Heat-bath dynamics of the paths of a 3-state Markov chain

A doubly infinite sequence of the letters a, b, c is a stationary Markov chain, whose transition matrix is [[1,3,2], [4,1,1], [2,3,1]]/6. At rate 1 each site is redrawn given all the others. Bound the generator's gap Δ in equilibrium.

All bounds are rounded outwards (lower ones down, upper ones up). The percentage width comes from the printed bounds, as does the percentage after “at least”, which is rounded down.

Minus the generator is H = Σhᵢ, with projectors hᵢ = 1 − (conditional average over site i). In each context, with a dot for that site, the odds of a:b:c are
1:12:4 in a·a
1:1:2 in a·b
2:3:2 in a·c
2:2:1 in b·a
12:1:3 in b·b
8:1:1 in b·c
1:6:1 in c·a
2:1:1 in c·b
4:3:1 in c·c

Path coupling gives Δ ≥ κ if a one-site difference between two copies always heals faster, by κ, than it spreads. The difference heals at rate 1, and spreads at the total variation by which it shifts a neighbour's law. When the site beyond is a, b, c, that is:
difference | left | right | worst total
a/b | 31/68, 7/20, 1/2 | 29/85, 1/2, 18/35 | 71/70
a/c | 33/119, 2/5, 3/8 | 15/136, 1/4, 3/14 | 13/20
b/c | 3/14, 7/80, 1/8 | 7/20, 1/4, 3/10 | 79/140
So κ = 1 − 71/70 = −1/70, which fails.

H² is H plus anticommutators, and only nearby ones can be negative. They obey {hᵢ,hⱼ} ≥ −c(hᵢ + hⱼ), with c the largest canonical correlation below 1 between the two sites, given the rest. The leading cases, one for each nonzero value:
context | joint weights | c²
a··a | [[1,12,4], [12,12,6], [4,24,4]] | 80920x² − 12571x + 144 = 0, x = 0.143
a··b | [[1,1,2], [12,1,3], [4,2,2]] | 7616x² − 1215x + 18 = 0, x = 0.143
a··c | [[2,3,2], [24,3,3], [8,6,2]] | 66640x² − 11929x + 144 = 0, x = 0.166
b··a | [[2,24,8], [2,2,1], [1,6,1]] | 136000x² − 16905x + 144 = 0, x = 0.115
b··b | [[12,12,24], [12,1,3], [6,3,3]] | 6400x² − 1165x + 9 = 0, x = 0.174
b··c | [[8,12,8], [8,1,1], [4,3,1]] | 112000x² − 20535x + 144 = 0, x = 0.176
c··a | [[1,12,4], [6,6,3], [1,6,1]] | 5440x² − 934x + 9 = 0, x = 0.161
c··b | [[2,2,4], [12,1,3], [2,1,1]] | 4096x² − 864x + 9 = 0, x = (27 + 3√65)/256
c··c | [[4,6,4], [24,3,3], [4,3,1]] | 4480x² − 1018x + 9 = 0, x = 0.218
So c ≤ 0.467: H² ≥ (1 − 2c)H gives Δ ≥ 0.066.

The transfer matrix on a, b, c is [[1,3,2], [4,1,1], [2,3,1]]/6. From (3x + 1)(6x + 1)(x − 1) = 0 its top eigenvalue is 1, with left vector (22, 21, 13) and right (1, 1, 1). So P(aa) = 11/168, P(ab) = 11/56, P(ac) = 11/84, P(ba) = 1/4, P(bb) = 1/16, P(bc) = 1/16, P(ca) = 13/168, P(cb) = 13/112, P(cc) = 13/336.

Upper bounds. A test function Σₓe^(ikx)uₓ gives Δ ≤ f/S, its Dirichlet form over its variance, per site. Below, [w] is 1 where the string w occurs and 0 elsewhere. For u = [a] − [b] at k = π, f sums probability × rate × |change|² over one direction of each move that contributes: a(b→a)a 11/84 × 1/17 × 4; a(b→a)b 11/336 × 1/4 × 4; a(b→a)c 11/336 × 2/7 × 4; a(c→a)a 11/252 × 1/17 × 1; a(c→a)b 11/168 × 1/4 × 1; a(c→a)c 11/504 × 2/7 × 1; a(c→b)a 11/252 × 12/17 × 1; a(c→b)b 11/168 × 1/4 × 1; a(c→b)c 11/504 × 3/7 × 1; b(b→a)a 1/24 × 2/5 × 4; b(b→a)b 1/96 × 3/4 × 4; b(b→a)c 1/96 × 4/5 × 4; b(c→a)a 1/48 × 2/5 × 1; b(c→a)b 1/32 × 3/4 × 1; b(c→a)c 1/96 × 4/5 × 1; b(c→b)a 1/48 × 2/5 × 1; b(c→b)b 1/32 × 1/16 × 1; b(c→b)c 1/96 × 1/10 × 1; c(b→a)a 13/168 × 1/8 × 4; c(b→a)b 13/672 × 1/2 × 4; c(b→a)c 13/672 × 1/2 × 4; c(c→a)a 13/1008 × 1/8 × 1; c(c→a)b 13/672 × 1/2 × 1; c(c→a)c 13/2016 × 1/2 × 1; c(c→b)a 13/1008 × 3/4 × 1; c(c→b)b 13/672 × 1/4 × 1; c(c→b)c 13/2016 × 3/8 × 1. S is the Fourier sum of the covariances at all distances, and both come from unrounded values. The best few distinct bounds from each length of string, with k the best multiple of π/2 or π/3 for each u:
u | mean | covariance at distance 0, 1, … | k | S | f | Δ ≤
[a] | 11/28 | 187/784, −209/2352, 55/1764 | π | 143/280 | 0.167 | 0.327
[b] | 3/8 | 15/64, −5/64, 5/192 | π | 15/32 | 0.172 | 0.367
[a] − [b] | 1/56 | 2407/3136, −2999/9408, 0.117 | π | 1973/1120 | 0.513 | 0.292
[a] − [c] | 9/56 | 1879/3136, −1223/9408, 895/28224 | π | 1061/1120 | 0.491 | 0.519
[ab] | 11/56 | 495/3136, −121/3136, 253/9408 | π | 363/1120 | 0.1733 | 0.535
[ba] | 1/4 | 3/16, −1/16, 1/48 | π | 3/8 | 0.1891 | 0.505
[aba] | 11/84 | 803/7056, −121/7056, 187/7056 | π | 583/2520 | 283/1904 | 0.643
[bab] | 1/8 | 7/64, −1/64, 5/192 | π | 7/32 | 0.1492 | 0.683
Optimizing u on 2, 3, 4, 5 sites (6, 18, 54, 162 parameters, 0.2 s) gives Δ ≤ 0.2894, 0.2884, 0.2883, 0.2883 at k = π.

Lower bounds. Let εₘ be the least nonzero level of m consecutive terms with the worst fixed boundary. Terms more than 1 apart commute, so their products are ≥ 0, and ‖h‖ ≤ 1. Squaring the block and adding its translates, as Knabe did, then gives Δ ≥ (mεₘ − 1)/(m − 1). Gosset and Mozgunov's weights j(m + 1 − j) on the terms give (35/32)(ε₅ − 1/7) at m = 5. A semidefinite program also finds a γ for which H² − γH splits into positive m-term pieces and positive distant products, so Δ ≥ γ.
m | largest matrix | εₘ ≥ | that boundary | Knabe | Gosset–Mozgunov | unknowns in the program | γ | seconds
2 | 9 | 0.5330 | c…c | 0.066 | 0.066 | 27 | 0.265 | 0.08
3 | 27 | 0.4133 | c…b | 0.119 | 0.157 | 324 | 0.2858 | 0.2
4 | 81 | 0.3699 | c…b | 0.159 | 0.202 | – | not run | 0.06
5 | 243 | 0.3447 | c…b | 0.180 | 0.220 | – | not run | 0.6

So 0.2858 ≤ Δ ≤ 0.2883, a width of 0.87% of the upper bound. The level ε₅ exceeds Δ by at least 19%.